Ground-state phase diagram of the Ising model on the triangular bilayer

The infinite triangular bilayer consists of the integer points (x, y, z) with z = 0 or 1, with metric R² = x² + xy + y² + z². Each site has a spin σ = ±1, and H = Σ J σᵢσⱼ + Σ Y σᵢσⱼσₖσₗ, counting each pair once, with couplings labelled by symmetry class. Y acts on every image of the tetrahedron (0,0,0), (1,0,0), (0,1,0), (0,0,1) (6 per site).

class | R² | example | pairs per site
1 | 1 | (0,0,0) to (1,0,0), Δz = 0 | 3
1′ | 1 | (0,0,0) to (0,0,1), Δz = ±1 | 1/2
2 | 2 | (0,0,0) to (1,0,1) | 3

Bound the ground-state energy per site, E₀, for all real J₁, J₁′, J₂ and Y.

With spatial averages C = ⟨σᵢσⱼ⟩ and U = ⟨σᵢσⱼσₖσₗ⟩, the energy per site is E = 3J₁C₁ + (1/2)J₁′C₁′ + 3J₂C₂ + 6YU. An inequality that holds in every state of a small cluster can be averaged over all the cluster's symmetry images. That makes it a linear constraint on these moments in any configuration, periodic or not. Below, a, b, c, … are the values on a cluster's sites, in order, and brackets give the classes of their pairs.

On the tetrahedron a (0,0,0), b (1,0,0), c (0,1,0), d (0,0,1), add these lines, whose means follow the arrows:
  −bc → −C₁
  −ad → −C₁′
  abcd → U
Over 2⁴ states the least sum is −1, so L₁ = 1 − C₁ − C₁′ + U ≥ 0.
On the sites of L₁, add:
  −bc → −C₁
  ad → C₁′
  −abcd → −U
Over 2⁴ states the least sum is −1, so L₂ = 1 − C₁ + C₁′ − U ≥ 0.
On the tetrahedron a (0,0,0), b (1,0,0), c (0,1,0), d (0,0,1) [ab, ac, bc in class 1; ad in 1′; bd, cd in 2; abcd in U], ⟨(1−a)(1+b)(1+c)(1+d) + (1+a)(1−b)(1−c)(1−d)⟩ = 2 − 2C₁ − 2C₁′ + 4C₂ − 2U, so L₃ = 1 − C₁ − C₁′ + 2C₂ − U ≥ 0.
On the sites of L₃, ⟨(1−a)(1+b)(1+c)(1−d) + (1+a)(1−b)(1−c)(1+d)⟩ = 2 − 2C₁ + 2C₁′ − 4C₂ + 2U, so L₄ = 1 − C₁ + C₁′ − 2C₂ + U ≥ 0.
On the sites of L₃, ⟨(1−a)(1−b)(1−c)(1+d) + (1+a)(1+b)(1+c)(1−d)⟩ = 2 + 6C₁ − 2C₁′ − 4C₂ − 2U, so L₅ = 1 + 3C₁ − C₁′ − 2C₂ − U ≥ 0.
On the sites of L₃, ⟨(1−a)(1−b)(1−c)(1−d) + (1+a)(1+b)(1+c)(1+d)⟩ = 2 + 6C₁ + 2C₁′ + 4C₂ + 2U, so L₆ = 1 + 3C₁ + C₁′ + 2C₂ + U ≥ 0.
On a (0,0,0), b (1,0,0), c (0,1,0), d (0,0,1), e (1,0,1), add:
  2de → 2C₁
  −(ad + be) → −2C₁′
  −(ae + bd + cd + ce) → −4C₂
  abcd + abce → 2U
Over 2⁵ states the least sum is −2, so L₇ = 1 + C₁ − C₁′ − 2C₂ + U ≥ 0.
On the sites of L₇, add:
  2de → 2C₁
  ad + be → 2C₁′
  ae + bd + cd + ce → 4C₂
  −(abcd + abce) → −2U
Over 2⁵ states the least sum is −2, so L₈ = 1 + C₁ + C₁′ + 2C₂ − U ≥ 0.
On a (0,0,0), b (1,0,0), c (0,1,0), d (0,0,1), e (1,0,1), f (0,1,1), add:
  ab + ac + bc + de + df + ef → 6C₁
  −2(ad + be + cf) → −6C₁′
  −2(ae + af + bd + bf + cd + ce) → −12C₂
  7(abcd + abce + abcf + adef + bdef + cdef) → 42U
Over 2⁶ states the least sum is −18, so L₉ = 3 + C₁ − C₁′ − 2C₂ + 7U ≥ 0.
On the sites of L₉, add:
  ab + ac + bc + de + df + ef → 6C₁
  2(ad + be + cf) → 6C₁′
  2(ae + af + bd + bf + cd + ce) → 12C₂
  −7(abcd + abce + abcf + adef + bdef + cdef) → −42U
Over 2⁶ states the least sum is −18, so L₁₀ = 3 + C₁ + C₁′ + 2C₂ − 7U ≥ 0.

These enclose a polytope with 8 vertices. As E is linear, its least value at a vertex bounds E₀ from below.

vertex | k with Lₖ = 0 | C₁ | C₁′ | C₂ | U | E
I | 1, 2, 3, 4, 5, 7, 10 | 1 | 1 | 1 | 1 | (6J₁ + J₁′ + 6J₂ + 12Y)/2
II | 1, 2, 3, 4, 6, 8, 9 | 1 | −1 | −1 | −1 | (6J₁ − J₁′ − 6J₂ − 12Y)/2
III | 1, 3, 5, 6, 7, 9 | −1/3 | 1 | −1/3 | −1/3 | (J₁′ − 2J₁ − 2J₂ − 4Y)/2
IV | 2, 4, 5, 6, 8, 10 | −1/3 | −1 | 1/3 | 1/3 | (2J₂ + 4Y − 2J₁ − J₁′)/2
V | 1, 4, 7, 9 | 1/3 | 1/3 | 1/3 | −1/3 | (6J₁ + J₁′ + 6J₂ − 12Y)/6
VI | 2, 3, 8, 10 | 1/3 | −1/3 | −1/3 | 1/3 | (6J₁ − J₁′ − 6J₂ + 12Y)/6
VII | 3, 5, 6, 8, 10 | −1/3 | 1/3 | −1/3 | 1/3 | (J₁′ + 12Y − 6J₁ − 6J₂)/6
VIII | 4, 5, 6, 7, 9 | −1/3 | −1/3 | 1/3 | −1/3 | (6J₂ − 6J₁ − J₁′ − 12Y)/6

Periodic structures realize these:
I: σ = +1 everywhere.
II: σ = −1 only where z ≡ 0 mod 2 (2-site cell).
III: σ = −1 only where y ≡ 0 mod 2 (4-site cell).
IV: σ = −1 only where y + z ≡ 0 mod 2 (4-site cell).
V: σ = −1 only at (0,0,1), with periods (1,1,0), (−1,2,0) (6-site cell).
VI: σ = −1 only at (0,0,1), (1,0,1), with periods (1,1,0), (−1,2,0) (6-site cell).
VII: σ = −1 only at (0,0,0), (0,0,1), (1,0,1), with periods (1,1,0), (−1,2,0) (6-site cell).
VIII: σ = +1 only where x − y − z ≡ 0 mod 3 (6-site cell).

As all 8 are realized, the bound is always exact. A realized vertex is a ground state wherever no adjacent vertex (in brackets) is lower, for example:
VI: 3J₁ + J₁′ + 6J₂ + 6Y ≥ 0 (I), 6J₁ ≥ J₁′ + 6J₂ + 24Y (II), 6J₂ ≥ 6J₁ + J₁′ (IV), J₁′ ≥ 6J₁ (VII).
VII: 12J₁ + J₁′ + 12J₂ + 12Y ≥ 0 (I), 6J₁ ≥ J₁′ + 3J₂ + 12Y (II), J₁′ ≥ 12Y (III), 3J₂ ≥ J₁′ (IV), 6J₁ ≥ J₁′ (VI).
VIII: 6J₁ + J₁′ + 3J₂ + 12Y ≥ 0 (I), 12J₁ ≥ J₁′ + 12J₂ + 12Y (II), J₁′ ≥ 3J₂ (III), 12Y ≥ J₁′ (IV), 6J₁ + J₁′ ≥ 0 (V).

The last table starts from the box in which each moment has its own range, and admits the Lₖ by cluster size. It counts the region's vertices and those that a structure realizes. The searches whose results were kept took 0.2 s, with candidate clusters and inequalities already listed.

inequalities | vertices | realized | relative volume
none | 16 | 2 | 27.0
up to 4 sites | 6 | 4 | 1.33
up to 5 sites | 8 | 6 | 1.17
up to 6 sites | 8 | 8 | 1.00